Local energies for hard-core bosons on a graph of eight sites and twelve bonds

The bonds ⟨ij⟩ are 1–2, 1–3, 1–4, 1–5, 2–3, 2–6, 3–7, 4–5, 4–6, 5–7, 6–8, 7–8. N bosons, at most one to a site, have H = Σ [V nᵢnⱼ − t(bᵢ†bⱼ + bⱼ†bᵢ)]. Enclose the lowest eigenvalue E₀ for
  (a) N = 6; t = 2; V = −1
  (b) N = 6; t = 1; V = 4

Bounds are rounded outwards (lower ones down, upper ones up). Percentages come from the rounded numbers as printed.

(a) No off-diagonal element is positive, so by Perron–Frobenius some ground state is nonnegative and has every symmetry. Up to the site permutations (2 4)(3 5) and (2 3)(4 5)(6 7), the amplitudes (with their weights) are ψ₁ on 11111100 (2), ψ₂ on 11111001 (1), ψ₃ on 11110110 (4), ψ₄ on 11110101 (4), ψ₅ on 11110011 (4), ψ₆ on 11100111 (2), ψ₇ on 11010111 (2), ψ₈ on 11001111 (2), ψ₉ on 01111110 (1), ψ₁₀ on 01111101 (2), ψ₁₁ on 01110111 (4). The weight w counts the configurations that share an amplitude. H is symmetric for the squared norm Σ wψ², and ⟨H⟩ = Σ wψ(Hψ)/Σ wψ². On the amplitudes, H acts as
  (Hψ)₁ = −8ψ₁ − 2ψ₂ − 4ψ₃
  (Hψ)₂ = −4ψ₁ − 6ψ₂ − 8ψ₅
  (Hψ)₃ = −2ψ₁ − 9ψ₃ − 2ψ₄ − 2ψ₅ − 2ψ₉
  (Hψ)₄ = −2ψ₃ − 7ψ₄ − 2ψ₅ − 2ψ₇ − 2ψ₁₀
  (Hψ)₅ = −2ψ₂ − 2ψ₃ − 2ψ₄ − 6ψ₅ − 2ψ₆ − 2ψ₈ − 2ψ₁₀
  (Hψ)₆ = −4ψ₅ − 7ψ₆ − 4ψ₁₁
  (Hψ)₇ = −4ψ₄ − 6ψ₇ − 4ψ₈ − 4ψ₁₁
  (Hψ)₈ = −4ψ₅ − 4ψ₇ − 6ψ₈ − 4ψ₁₁
  (Hψ)₉ = −8ψ₃ − 6ψ₉ − 4ψ₁₀
  (Hψ)₁₀ = −4ψ₄ − 4ψ₅ − 2ψ₉ − 5ψ₁₀ − 4ψ₁₁
  (Hψ)₁₁ = −2ψ₆ − 2ψ₇ − 2ψ₈ − 2ψ₁₀ − 8ψ₁₁
The row sums are −14, −18, −17, −15, −18, −15, −18, −18, −18, −19, −16, so E₀ ≥ −19 (Gershgorin).

For any positive ψ, the lowest level is a weighted average of the entry-by-entry ratios Hψ/ψ, as the overlap of ψ with that nonnegative ground state shows. So the least ratio is a lower bound (Barta), while ⟨H⟩ is an upper bound. ψ = (3, 5, 4, 4, 5, 4, 5, 5, 5, 5, 4) gives Hψ = (−50, −82, −70, −66, −84, −64, −82, −86, −82, −87, −70), with ratios of about −16.67, −16.4, −17.5, −16.5, −16.8, −16, −16.4, −17.2, −16.4, −17.4, −17.5. The least gives E₀ ≥ −35/2 = −17.5, and ⟨H⟩ = (−300 − 410 − 1120 − 1056 − 1680 − 512 − 820 − 860 − 410 − 870 − 1120)/(18 + 25 + 64 + 64 + 100 + 32 + 50 + 50 + 25 + 50 + 64) = −4579/271 ≤ −16.8966.

ψ = (11, 18, 16, 15, 19, 15, 19, 20, 19, 20, 17) gives Hψ = (−188, −304, −272, −253, −322, −249, −322, −340, −322, −342, −284), with ratios of about −17.09, −16.89, −17, −16.87, −16.95, −16.6, −16.95, −17, −16.95, −17.1, −16.71. The least gives E₀ ≥ −171/10 = −17.1, and ⟨H⟩ = (−4136 − 5472 − 17408 − 15180 − 24472 − 7470 − 12236 − 13600 − 6118 − 13680 − 19312)/(242 + 324 + 1024 + 900 + 1444 + 450 + 722 + 800 + 361 + 800 + 1156) ≤ −16.9140.

Hence −17.1 ≤ E₀ ≤ −16.9140, a gap of 2.1% of the trial energy's depth below the best unsymmetrized configuration (at −8). Numerically (uncertified) E₀ ≈ −16.9164, so the lower bound has 99% of the slack.

(b) Now
  (Hψ)₁ = 32ψ₁ − ψ₂ − 2ψ₃
  (Hψ)₂ = −2ψ₁ + 24ψ₂ − 4ψ₅
  (Hψ)₃ = −ψ₁ + 27ψ₃ − ψ₄ − ψ₅ − ψ₉
  (Hψ)₄ = −ψ₃ + 28ψ₄ − ψ₅ − ψ₇ − ψ₁₀
  (Hψ)₅ = −ψ₂ − ψ₃ − ψ₄ + 24ψ₅ − ψ₆ − ψ₈ − ψ₁₀
  (Hψ)₆ = −2ψ₅ + 28ψ₆ − 2ψ₁₁
  (Hψ)₇ = −2ψ₄ + 24ψ₇ − 2ψ₈ − 2ψ₁₁
  (Hψ)₈ = −2ψ₅ − 2ψ₇ + 24ψ₈ − 2ψ₁₁
  (Hψ)₉ = −4ψ₃ + 24ψ₉ − 2ψ₁₀
  (Hψ)₁₀ = −2ψ₄ − 2ψ₅ − ψ₉ + 20ψ₁₀ − 2ψ₁₁
  (Hψ)₁₁ = −ψ₆ − ψ₇ − ψ₈ − ψ₁₀ + 23ψ₁₁
The row sums are 29, 18, 23, 24, 18, 24, 18, 18, 18, 13, 19, so E₀ ≥ 13.

ψ = (1, 2, 1, 1, 2, 1, 2, 2, 3, 5, 2) gives Hψ = (28, 38, 20, 18, 36, 20, 38, 36, 58, 87, 36), with ratios of about 28, 19, 20, 18, 18, 20, 19, 18, 19.33, 17.4, 18. The least gives E₀ ≥ 87/5 = 17.4, and ⟨H⟩ = (56 + 76 + 80 + 72 + 288 + 40 + 152 + 144 + 174 + 870 + 288)/(2 + 4 + 4 + 4 + 16 + 2 + 8 + 8 + 9 + 50 + 16) = 2240/123 ≤ 18.2114.

ψ = (1, 5, 2, 3, 6, 3, 5, 6, 7, 17, 6) gives Hψ = (23, 94, 37, 54, 108, 60, 90, 110, 126, 303, 107), with ratios of about 23, 18.8, 18.5, 18, 18, 20, 18, 18.33, 18, 17.82, 17.83. The least gives E₀ ≥ 303/17 ≥ 17.8235, and ⟨H⟩ = (46 + 470 + 296 + 648 + 2592 + 360 + 900 + 1320 + 882 + 10302 + 2568)/(2 + 25 + 16 + 36 + 144 + 18 + 50 + 72 + 49 + 578 + 144) = 1456/81 ≤ 17.9754.

Hence 17.8235 ≤ E₀ ≤ 17.9754, a gap of 7.5% of the trial energy's depth below the best unsymmetrized configuration (at 20). Numerically E₀ ≈ 17.9533, so the lower bound has 85% of the slack.